Free energy of a spin-1 Heisenberg cluster of six sites

Quantum spins a, b, c, d, e, f of size 1 have H = ΣJ S·S′ = 3 (a·e + a·f + b·c) + b·d + c·d + d·e. With ħ and Boltzmann's constant 1, bound F = −T ln Z at T = 4.

Bounds are rounded outwards (lower ones down, upper ones up), and the gaps between them come from the printed numbers.

There are 3⁶ = 729 states. With X = S(S + 1) = 2, the means mₙ of Hⁿ over them are m₁ = 0, m₂ = ΣJ²XX′/3 = (3×9×2² + 3×2²)/3 = 40 and, with one triangle, bcd, m₃ = (2/3)ΣΠ(JX) − ΣJ³XX′/6 = (2/3)(24) − 336/6 = −40. Exact integer traces give the next ones as 3920, −107600/9, 4824304/9, −3072104.

Adding angular momenta, 3 a·(e + f) ≥ −9, 3 b·c ≥ −6 and d·(b + c + e) ≥ −4, so H ≥ −19. Parallel spins give the ceiling 12.

Z/729 is the mean over the spectrum of φ(x) = exp(−(1/4)x), whose derivatives alternate in sign. A Gauss, Radau or Lobatto rule replaces the spectrum by a few weighted nodes with the same first K moments. It fixes none, one or both of those two ends as nodes, and the others are the roots of an orthogonal polynomial. By Hermite's remainder it overestimates Z if it has a node at −19, and otherwise underestimates it.
K = 2: Radau gives (40/401) φ(−19) + (361/401) φ(40/19) ≈ 11.53 + 0.53, so F ≥ −36.327.
   Radau gives (18/23) φ(−10/3) + (5/23) φ(12) ≈ 1.8008 + 0.0108, so F ≤ −28.743.
K = 3: Lobatto gives 0.04492 φ(−19) + 0.7990 φ(−60/47) + (755/4836) φ(12) ≈ 5.192 + 1.099 + 0.008, so F ≥ −33.729.
   Gauss, from the roots of x² + x − 40, gives 0.46059 φ((−1 − √161)/2) + 0.5394 φ((−1 + √161)/2) ≈ 2.5493 + 0.1251, so F ≤ −30.301.
K = 4: Radau, from the roots of 302x² − 781x − 9800, gives 0.019989 φ(−19) + 0.56596 φ(−4.5484) + 0.41405 φ(7.134) ≈ 2.3104 + 1.7645 + 0.0696, so F ≥ −32.054.
   Radau, from the roots of 29x² + 200x − 590, gives 0.27826 φ(−9.1259) + 0.6265 φ(2.229) + (285/2993) φ(12) ≈ 2.724 + 0.359 + 0.005, so F ≤ −30.876.
K = 5: Lobatto, from the roots of 54711x² + 186212x − 1357050, gives 0.01024 φ(−19) + 0.37857 φ(−6.9649) + 0.5336 φ(3.561) + 0.07758 φ(12) ≈ 1.184 + 2.159 + 0.219 + 0.004, so F ≥ −31.453.
   Gauss, from the roots of 513x³ + 1448x² − 48826x − 37400, gives 0.165664 φ(−10.9242) + 0.58056 φ(−0.75364) + 0.2538 φ(8.855) ≈ 2.5428 + 0.7009 + 0.0277, so F ≤ −31.107.
K = 6: Radau, from the roots of x³ − 1.4406x² − 84.152x + 65.438, gives 0.005632 φ(−19) + 0.2488 φ(−8.874) + 0.5473 φ(0.7729) + 0.1983 φ(9.541) ≈ 0.651 + 2.287 + 0.451 + 0.018, so F ≥ −31.271.
   Radau, from the roots of x³ + 10.133x² − 44.761x − 221.63, gives 0.10037 φ(−12.307) + 0.4645 φ(−3.294) + 0.37591 φ(5.468) + 0.059170 φ(12) ≈ 2.177 + 1.058 + 0.096 + 0.003, so F ≤ −31.183.

Twenty traces took 0.4 s. Gaps are relative to −T ln 729 − F, which is 4.84 at the last row's midpoint, and K = 11 is skipped.
K | F ≥ | F ≤ | gap
6 | −31.271 | −31.183 | 1.8%
7 | −31.224 | −31.203 | 0.43%
8 | −31.2125 | −31.2086 | 0.081%
9 | −31.21023 | −31.20956 | 0.014%
10 | −31.20986 | −31.20974 | 0.0025%
12 | −31.2097836 | −31.2097813 | 4.8×10⁻⁵%
For the lower bound at K = 6, the bond-by-bond floor −24 gives −31.340, and the floor −16.57 from a certified diagonalization gives −31.244.

The susceptibility has χT = tr M²e^(−H/T)/Z, with M = ΣSᶻ. The same rules bound that trace, on the spectrum weighted by M², and it is divided by the opposite bound on Z. The mean of M² over all states is ΣX/3 = 4, that of M²H is (2/9)ΣJXX′ = 32/3, and higher powers of H give 1544/9, 8368/9, 442136/27, 8253824/81. With K = 12:
T | F ≥ | F ≤ | χT ≥ | χT ≤
16 | −106.734 | −106.733 | 3.363 | 3.364
8 | −55.262 | −55.261 | 2.810 | 2.811
4 | −31.210 | −31.209 | 2.008 | 2.009
2 | −21.360 | −21.357 | 1.248 | 1.251
1 | −18.10 | −17.93 | 0.62 | 0.95